Local-energy lower bounds in the ¹Pᵉ sector of charges −1, −1, +5/4 with masses 1, 1, 8

Particles 1, 2 and 3 have charges −1, −1, +5/4 and masses 1, 1, 8, and move in continuous space. The first two are identical, with spin ½. With ħ = 1,
H = p₁²/2 + p₂²/2 + p₃²/16 − 1.25/r₁ − 1.25/r₂ + 1/r₁₂,
where r₁ and r₂ are measured from particle 3 and p₃ = −p₁ − p₂.
The ¹Pᵉ sector has L = 1, even parity and symmetry in the positions of 1 and 2. It has no s orbitals, so its continuum starts at E∞ = −0.17361111…, the 2p energy of the pair (1, 3), whose reduced mass is 8/9. Bound the bottom E₁ of its spectrum from below without knowing any higher level, with gaps relative to the binding energy B = E∞ − E₁.

Bounds and the final range are rounded outwards (lower ends down, upper ends up). Gaps come from the printed numbers.

Barta's inequality. Every function of the sector with L_z = 1 is A times a function of r₁, r₂, r₁₂, with wⱼ = xⱼ + iyⱼ and A = w₁z₂ − z₁w₂. Exchange symmetry forces a node on r₁ = r₂. Take φ = N exp(−S) with N = A(r₂² − r₁²), which needn't be normalizable. Writing ψ = φf gives ⟨H⟩ = ∫ |φ|² Σᵢ|∇ᵢf|²/(2mᵢ) + ⟨Hφ/φ⟩, so E₁ is at least the infimum of the local energy Hφ/φ = V + Σᵢ(ΔᵢS − |∇ᵢS|² + 2∇ᵢS·∇ᵢN/N)/(2mᵢ), as the kinetic energy annihilates N. The poles of the potential V cancel if S's slope in each distance is exactly that pair's reduced mass times its attraction, divided by 1 plus the order of N's zero where that pair meets, here (8/9) × 1.25/2 and −0.5 × 1/3. That gives S₀ = (5/9)r₁ + (5/9)r₂ − (1/6)r₁₂ and, with θᵢ the angle at particle i,
Hφ/φ = −0.375 + (5/54) cos θ₁ + (5/54) cos θ₂ − (25/648) cos θ₃ + (1.25 + (5/36) cos θ₃)/(r₁ + r₂),
whose last term is positive and vanishes far out. The rest is least on a straight line, since a stationary triangle would need all three cosines' coefficients to share a strict sign. With particle 1, 2 or 3 in the middle it is −67/162, −67/162 or −49/324, so E₁ ≥ −67/162. Dropping the repulsion and p₃² gives −0.2822, which is better. From above, 142 Hylleraas terms give E₁ ≤ −0.180097, which sets the scale B ≈ 0.006486.

Cubic corrections. Take S = S₀ + P/(ℓ² + r₁² + r₂²) with ℓ = 10, where the cubic P leaves those slopes unchanged wherever two particles meet. Hφ/φ is concave in P, so the best P solves a convex problem. Its terms were dropped one at a time, always the one least missed on a sample of triangles. The table admits them in the reverse order, and gives the best bound so far:
term added | E₁ ≥ | gap/B
(r₁ + r₂)(r₁r₂ − r₁₂²) | −0.339 | 24
(r₁³ + r₂³) | −0.2434 | 9.8
r₁₂³ | −0.2393 | 9.1
[r₁r₂(r₁ + r₂ − r₁₂) + r₁₂(r₁² + r₂²)/2] | −0.2306 | 7.8
(r₁² + r₂²) | −0.22 | 6.2
r₁₂² | −0.22 | 6.2
With all the terms, ℓ = 5 gives −0.2262, ℓ = 30 gives −0.2259 and ℓ = 60 gives −0.2446.

Certificates. Clearing denominators turns Hφ/φ − E into a polynomial of degree 12, and its Bernstein coefficients are checked to be nonnegative on boxes of size and shape that cover all triangles, however large. With P's coefficients rounded, which can cost a little,
P = −0.11(r₁ + r₂)(r₁r₂ − r₁₂²) proves E₁ ≥ −0.342;
P = −0.2(r₁³ + r₂³) − 0.083(r₁ + r₂)(r₁r₂ − r₁₂²) proves E₁ ≥ −0.2438;
P = 2.25(r₁² + r₂²) − 0.354(r₁³ + r₂³) − 0.0714r₁₂³ − 0.154(r₁ + r₂)(r₁r₂ − r₁₂²) + 0.0809[r₁r₂(r₁ + r₂ − r₁₂) + r₁₂(r₁² + r₂²)/2] proves E₁ ≥ −0.2202. On a few triangles, the local energy of S₀ compares as follows with that for the last P, whose three parts use the unrounded slopes:
r₁, r₂, r₁₂ | Hφ/φ for S₀ | S's three slopes | V | terms linear in S | quadratic term | Hφ/φ
3, 6, 3 | −0.259 | 0.547, 0.461, −0.120 | −0.2917 | 0.4305 | −0.3441 | −0.2053
3, 6, 6 | −0.138 | 0.563, 0.481, −0.103 | −0.458 | 0.577 | −0.270 | −0.151
3, 6, 9 | −0.028 | 0.598, 0.518, −0.112 | −0.514 | 0.641 | −0.201 | −0.074
3, 15, 18 | −0.090 | 0.604, 0.263, −0.0582 | −0.4444 | 0.4846 | −0.1769 | −0.1367
6, 30, 30 | −0.244 | 0.581, 0.162, −0.00918 | −0.217 | 0.230 | −0.204 | −0.191
9, 12, 15 | −0.186 | 0.436, 0.311, −0.0153 | −0.176 | 0.126 | −0.154 | −0.204

What holds the cubic bound down at ℓ = 10. The dual optimum (uncertified) is a distribution over the triangles where Hφ/φ is least, here with r₁ ≤ r₂. Each row merges nearby triangles and shows the heaviest:
weight | r₁, r₂, r₁₂
35% | infinitely large, as ≈ 0 : 1.00 : 1.00 (flat)
29% | 9.3, 9.3, 16.7
24% | infinitely large, as 0.21 : 0.81 : 1.00
12% | 2.22, 9.47, 7.25 (flat)
< 1% | all others

Higher degrees. Take S = S₀ + P/(ℓ² + r₁² + r₂²)ⁿ, with P of degree 2n + 1 and ℓ from a coarse scan:
n | coefficients | ℓ | E₁ ≥ | gap/B | seconds
1 | 6 | 10 | −0.22 | 6.2 | 0.4
2 | 23 | 20 | −0.18334 | 0.50 | 2
3 | 55 | 20 | −0.180423 | 0.050 | 10
4 | 106 | 10 | −0.1802 | 0.016 | 80
So −0.1802 ≤ E₁ ≤ −0.180097. The binding energy lies between 0.006485 and 0.006589.